Diffusion coefficient of a two-lane exclusion process

Each site of an infinite chain is a rung, with no particle (0), one in the upper (U) or lower (L) lane, or both (2). Strings of adjacent sites change at these rates:
U0 ⇌ 0U: 4 both ways
UL ⇌ 02: 2 both ways
20 ⇌ LU: 2 both ways
2L ⇌ L2: 1 both ways
U ⇌ L: 2 forward, 2/3 back
In equilibrium the sites are independent, and 0, U, L, 2 have probabilities 3/8, 1/8, 3/8, 1/8. Particles are conserved, so there is no gap: if nothing else is conserved, hydrodynamics predicts that a wave of small wave number k relaxes at the rate Dk². Bound the Green–Kubo coefficient D.

Bounds are rounded outwards (lower ones down, upper ones up). Percentages come from the printed bounds, and the one after “at least” is rounded down.

The density is 3/4, and the particle number's variance per site is χ = 7/16. By the Varadhan–Spohn formula, Dχ is the infimum of ΣPc(d + δG)². The sum is over the forward moves, of probability P, rate c and particle displacement d, and δG is the change in any weighted count G of local patterns. G = 0 gives Dχ ≤ (3/64)(4) + (3/64)(2) + (3/64)(2) + (3/64) = 27/64, so D ≤ 27/28.

Upper bounds. Let N count a pattern, with * for any site. Scaling one count optimally removes b²/A, where b = ΣPc·d·δG and A = ΣPc·δG². For G = N(2L) − N(L2), the flux Pc splits by (d, δG), apart from (0, 0), as (0, −1): 7/256, (0, 1): 7/256, (1, −2): 3/256, (1, −1): 3/128, (1, 0): 75/256, (1, 1): 3/32. The distinct gains from a pattern of up to 2 sites that contains no 0, alone or less its mirror image:
G | b | A | D ≤
N(UL) | 15/512 | 335/1024 | 0.9583
N(U2) | 9/512 | 83/1024 | 0.9556
N(L2) | −3/128 | 217/2048 | 0.9525
N(LU) − N(UL) | −15/256 | 907/2048 | 0.9466
N(2U) − N(U2) | −9/256 | 331/2048 | 0.9469
N(2L) − N(L2) | 3/64 | 7/32 | 0.9414
Together, N(2L) − N(L2), N(LU) − N(UL) and N(2U) − N(U2) have A = [[448,220,−172], [220,907,−115], [−172,−115,331]]/2048 and b = (3/64, −15/256, −9/256). The weights −A⁻¹b = (−0.260, 0.215, 0.157) remove b·A⁻¹b, and give D ≤ 0.8951.

Lower bounds. Take other reversible rates a, of either sign, on the same moves, such that forward minus backward rates in a window equal h(window less its last site) − h(window less its first). Then ΣPa·δG = 0 for every G, and Cauchy–Schwarz gives Dχ ≥ (ΣPad)²/Σ(Pa²/c).
With each rule padded to 2 sites (an odd extra site goes on the right), take a = 1 for U0→0U, 1 for UL→02, 1 for 20→LU, 1 for 2L→L2, and otherwise 0. Then h = [U] + [2], where brackets test a pattern. So Dχ ≥ (3/16)²/(27/256), and D ≥ 16/21.
With each rule padded to 3 sites (an odd extra site goes on the right), take a = 33 for U00→0U0, 33 for U0U→0UU, 33 for U0L→0UL, 33 for U02→0U2, 21 for UL0→020, 21 for ULU→02U, 21 for ULL→02L, 21 for UL2→022, 21 for 200→LU0, 21 for 20U→LUU, 21 for 20L→LUL, 21 for 202→LU2, 17 for 2L0→L20, 17 for 2LU→L2U, 17 for 2LL→L2L, 17 for 2L2→L22, 9 for 0UU→0LU, 9 for 0UL→0LL, 12 for 0U2→0L2, −9 for UU0→UL0, 3 for UU2→UL2, −9 for LU0→LL0, 3 for LU2→LL2, −12 for 2U0→2L0, −3 for 2UU→2LU, −3 for 2UL→2LL, and otherwise 0. Then h = 33[U*] − 9[UU] − 9[UL] − 12[U2] + 3[LU] + 3[LL] + 4[L2] + 21[2*]. So Dχ ≥ (69/16)²/(12747/256), and D ≥ 0.8537.

Optimizing over all patterns, or all such rates, within a window:
sites | independent choices of a | D ≥ | D ≤ | seconds
2 | 1 | 0.7619 | 0.8951 | <0.01
3 | 3 | 0.8537 | 0.8863 | 0.04
4 | 15 | 0.8647 | 0.8849 | 0.7
5 | 59 | 0.8806 | – | 0.9

So 0.8806 ≤ D ≤ 0.8849, a width of 0.49% of the upper bound. The uncorrelated estimate G = 0 is too high by at least 8.9%. With the same rates at other densities (a on 4 sites, G on 3):
density | bound from G = 0 | D ≥ | D ≤
19/140 | 0.9991 | 0.9622 | 0.9734
7/20 | 0.9933 | 0.9174 | 0.9378
5/4 | 0.8929 | 0.8220 | 0.8336
33/20 | 0.8176 | 0.7865 | 0.7906